Borromean windows of AAABC and its parts, in Gaussian wells

Particles move in the three-dimensional continuum at zero total momentum, with H = Σkᵢpᵢ² + gΣxᵢⱼ v(rᵢⱼ), p = −i∇ and v(r) = −exp(−r²). Here k = ħ²/2m is 1/4 for A, 1 for B and 1 for C, and x is 0.32 for AA, 1 for AB, 0.85 for AC and 0 for BC. Like particles are bosons. For AAA, AAB, AAC, ABC, AAAB, AAAC, AABC and AAABC, numbered as written, bound the critical g above which H has negative spectrum. Which can be bound while none of their parts is?

Bounds are rounded outwards (lower ones down, upper ones up), which can only narrow a proved window. The table's ratios come from the printed bounds, and are also rounded outwards.

Counting nodes at zero energy shows that p² + gv first binds at g₀ ∈ [2.684, 2.6841]. So a pair binds at g₀(kᵢ + kⱼ)/x, which is in [4.193, 4.194] for AA, [3.355, 3.356] for AB and [3.947, 3.948] for AC.
If the kinetic energy T is at least Σaᵢⱼpᵢⱼ², with each pᵢⱼ conjugate to rᵢⱼ, then H ≥ 0 for g ≤ g₀ min(a/x). The naive shares (kᵢ + kⱼ)/(number of bodies − 1) drop each pair's overall motion, and Hall and Post's (kᵢ + kⱼ)(mᵢ + mⱼ)/Σm do not. Better still, take a simplex with squared edges Dᵢⱼ, put (Dⱼₗ − Dᵢₗ)/2Dᵢⱼ of each spectator's pₗ into pᵢⱼ, match T whenever pᵢ = −pⱼ and the rest vanish, and tune D until a is nearly proportional to x. Shares and their equations are exact rationals, used unrounded, and decimals of a/x are rounded down. In the other direction, a trial state has negative energy above g = ⟨T⟩/⟨−Σxv⟩.

AAA. For AA, the naive a/x = 25/32 gives 2.096, and Hall and Post's 25/24 gives 2.795. A Gaussian with ⟨r²⟩ ≈ 3.00 has ⟨T⟩ ≤ 0.7501 and ⟨Σxv⟩ ≤ −0.1847, so its energy is negative from g = 4.062.

AAB. For AA and AB, the naive a/x = (25/32, 5/8) gives 1.677, and Hall and Post's (25/18, 25/36) gives 1.863. Edges D₁₂ = 14 and D₁₃ = 19 give p₁₂ = (p₁ − p₂)/2 and p₁₃ = (p₁ − p₃)/2 + (5/38)p₂. Matching needs
a₁₂ + 0.2715 a₁₃ ≈ 0.5
(1/4) a₁₂ + 1.3989 a₁₃ ≈ 1.25
so T ≈ 0.2706 p₁₂² + 0.8452 (p₁₃² + p₂₃²). Now a/x ≥ (0.8454, 0.8452), and nothing binds up to 2.268. A Gaussian with ⟨r²⟩ ≈ (2.41, 3.15) has ⟨T⟩ ≤ 1.463 and ⟨Σxv⟩ ≤ −0.4429, so its energy is negative from g = 3.304.

AAC. For AA and AC, the naive a/x = (25/32, 25/34) gives 1.973, and Hall and Post's (25/18, 0.8169) gives 2.192. Edges D₁₂ = 13 and D₁₃ = 19 give p₁₂ = (p₁ − p₂)/2 and p₁₃ = (p₁ − p₃)/2 + (3/19)p₂. Matching needs
a₁₂ + (169/722) a₁₃ = 1/2
(1/4) a₁₂ + (2069/1444) a₁₃ = 5/4
so T = (136/441) p₁₂² + (361/441) (p₁₃² + p₂₃²). Now a/x ≥ (0.9637, 0.9630), and nothing binds up to 2.584. A Gaussian with ⟨r²⟩ ≈ (2.33, 3.21) has ⟨T⟩ ≤ 1.446 and ⟨Σxv⟩ ≤ −0.3838, so its energy is negative from g = 3.768.

ABC. For AB and AC, the naive a/x = (5/8, 25/34) gives 1.677, and Hall and Post's (25/24, 1.225) gives 2.795. Better, C's motion relative to AB has the kinetic coefficient 6/5, which its own pairs can share, and that holds them unbound up to g₀ × (6/5)/0.85 ≥ 3.789. So AB's bound, 3.355, applies to ABC too.

AAAB. For AA and AB, the naive a/x = (25/48, 5/12) gives 1.118, and Hall and Post's (25/26, 0.4807) gives 1.290. Edges D₁₂ = 16 and D₁₄ = 21 give p₁₂ = (p₁ − p₂)/2 and p₁₄ = (p₁ − p₄)/2 + (5/42)(p₂ + p₃). Matching needs
(3/2) a₁₂ + 0.2902 a₁₄ ≈ 0.5
(1/2) a₁₂ + 1.7664 a₁₄ ≈ 1.25
so T ≈ 0.2078 (p₁₂² + p₁₃² + p₂₃²) + 0.6488 (p₁₄² + p₂₄² + p₃₄²). Now a/x ≥ (0.6493, 0.6488), and nothing binds up to 1.741. A Gaussian with ⟨r²⟩ ≈ (2.54, 3.22) has ⟨T⟩ ≤ 1.915 and ⟨Σxv⟩ ≤ −0.7551, so its energy is negative from g = 2.537.

AAAC. For AA and AC, the naive a/x = (25/48, 0.4901) gives 1.315, and Hall and Post's (25/26, 0.5656) gives 1.518. Edges D₁₂ = 19 and D₁₄ = 27 give p₁₂ = (p₁ − p₂)/2 and p₁₄ = (p₁ − p₄)/2 + (4/27)(p₂ + p₃). Matching needs
(3/2) a₁₂ + 0.2476 a₁₄ ≈ 0.5
(1/2) a₁₂ + 1.8402 a₁₄ ≈ 1.25
so T ≈ 0.2316 (p₁₂² + p₁₃² + p₂₃²) + 0.6164 (p₁₄² + p₂₄² + p₃₄²). Now a/x ≥ (0.7237, 0.7251), and nothing binds up to 1.942. A Gaussian with ⟨r²⟩ ≈ (2.47, 3.32) has ⟨T⟩ ≤ 1.886 and ⟨Σxv⟩ ≤ −0.6649, so its energy is negative from g = 2.837.

AABC. For AA, AB and AC, the naive a/x = (25/48, 5/12, 0.4901) gives 1.118, and Hall and Post's (5/4, 5/8, 25/34) gives 1.677. Edges D₁₂ = 31, D₁₃ = 46, D₁₄ = 77 and D₃₄ = 102 give p₁₂ = (p₁ − p₂)/2, p₁₃ = (p₁ − p₃)/2 + (15/92)p₂ + (25/92)p₄, p₁₄ = (p₁ − p₄)/2 + (23/77)p₂ + (4/11)p₃ and p₃₄ = (p₃ − p₄)/2 + (31/204)(p₁ + p₂). Matching needs
a₁₂ + 0.2271 a₁₃ + 0.0810 a₁₄ ≈ 0.5
(1/4) a₁₂ + 1.4396 a₁₃ + 0.0228 a₁₄ + 0.1211 a₃₄ ≈ 1.25
(1/4) a₁₂ + 0.0639 a₁₃ + 1.6379 a₁₄ + 0.4251 a₃₄ ≈ 1.25
1.1912 a₁₃ + 1.4917 a₁₄ + a₃₄ ≈ 2
so T ≈ 0.2595 p₁₂² + 0.8122 (p₁₃² + p₂₃²) + 0.6917 (p₁₄² + p₂₄²) + 0.0007923 p₃₄². Now a/x ≥ (0.8109, 0.8121, 0.8137), and nothing binds up to 2.176. A Gaussian with ⟨r²⟩ ≈ (1.95, 2.90, 3.74, 5.36) has ⟨T⟩ ≤ 2.399 and ⟨Σxv⟩ ≤ −0.7499, so its energy is negative from g = 3.200.

AAABC. For AA, AB and AC, the naive a/x = (0.3906, 5/16, 0.3676) gives 0.838, and Hall and Post's (25/28, 0.4464, 0.5252) gives 1.198. Edges D₁₂ = 44, D₁₄ = 64, D₁₅ = 89 and D₄₅ = 119 give p₁₂ = (p₁ − p₂)/2, p₁₄ = (p₁ − p₄)/2 + (5/32)(p₂ + p₃) + (15/64)p₅, p₁₅ = (p₁ − p₅)/2 + (45/178)(p₂ + p₃) + (55/178)p₄ and p₄₅ = (p₄ − p₅)/2 + (25/238)(p₁ + p₂ + p₃). Matching needs
(3/2) a₁₂ + 0.2363 a₁₄ + 0.1222 a₁₅ ≈ 0.5
(1/2) a₁₂ + 1.8613 a₁₄ + 0.0428 a₁₅ + 0.1560 a₄₅ ≈ 1.25
(1/2) a₁₂ + 0.0828 a₁₄ + 2.1334 a₁₅ + 0.3661 a₄₅ ≈ 1.25
1.6179 a₁₄ + 1.9634 a₁₅ + a₄₅ ≈ 2
so T ≈ 0.1958 (p₁₂² + p₁₃² + p₂₃²) + 0.6065 (p₁₄² + p₂₄² + p₃₄²) + 0.5153 (p₁₅² + p₂₅² + p₃₅²) + 0.006924 p₄₅². Now a/x ≥ (0.6118, 0.6065, 0.6062), and nothing binds up to 1.627. A Gaussian with ⟨r²⟩ ≈ (2.15, 3.04, 3.71, 5.13) has ⟨T⟩ ≤ 2.906 and ⟨Σxv⟩ ≤ −1.215, so its energy is negative from g = 2.392.

Sums of correlated Gaussians (their number and time in brackets) give upper bounds. A cluster also has negative spectrum once any part of it does, which gives the better upper bound 3.356 for ABC (from AB). The last column is the critical g relative to the g at which one of the cluster's pairs first binds, so it is at most 1.
cluster | critical g ≥ | ≤, small basis | ≤, large basis | ratio
AAA | 2.795 | 3.333 (8, 0.4 s) | 3.330 (32, 3.2 s) | [0.666, 0.795]
AAB | 2.268 | 2.715 (8, 0.2 s) | 2.704 (32, 1.6 s) | [0.675, 0.806]
AAC | 2.584 | 3.097 (8, 0.2 s) | 3.085 (32, 1.6 s) | [0.654, 0.782]
ABC | 3.355 | 3.367 (8, 0.2 s) | 3.361 (32, 0.8 s) | [0.999, 1.000]
AAAB | 1.741 | 2.206 (6, 0.4 s) | 2.197 (28, 5.7 s) | [0.518, 0.655]
AAAC | 1.942 | 2.467 (6, 0.4 s) | 2.456 (28, 6.0 s) | [0.491, 0.623]
AABC | 2.176 | 2.675 (10, 0.4 s) | 2.646 (48, 6.3 s) | [0.648, 0.789]
AAABC | 1.627 | 2.107 (6, 0.5 s) | 2.083 (28, 12 s) | [0.484, 0.621]
AAA is bound with no bound part for 3.330 < g ≤ 4.193. AAB is bound with no bound part for 2.704 < g ≤ 3.355. AAC is bound with no bound part for 3.085 < g ≤ 3.947. ABC has exactly the critical g of AB, and so no window. AAAB is bound with no bound part for 2.197 < g ≤ 2.268. AAAC is bound with no bound part for 2.456 < g ≤ 2.584. AABC has negative spectrum before any pair does, but AAB is only excluded up to 2.268, so which of them binds first is undecided. AAABC has negative spectrum before any pair does, but AAAB is only excluded up to 1.741, so which of them binds first is undecided.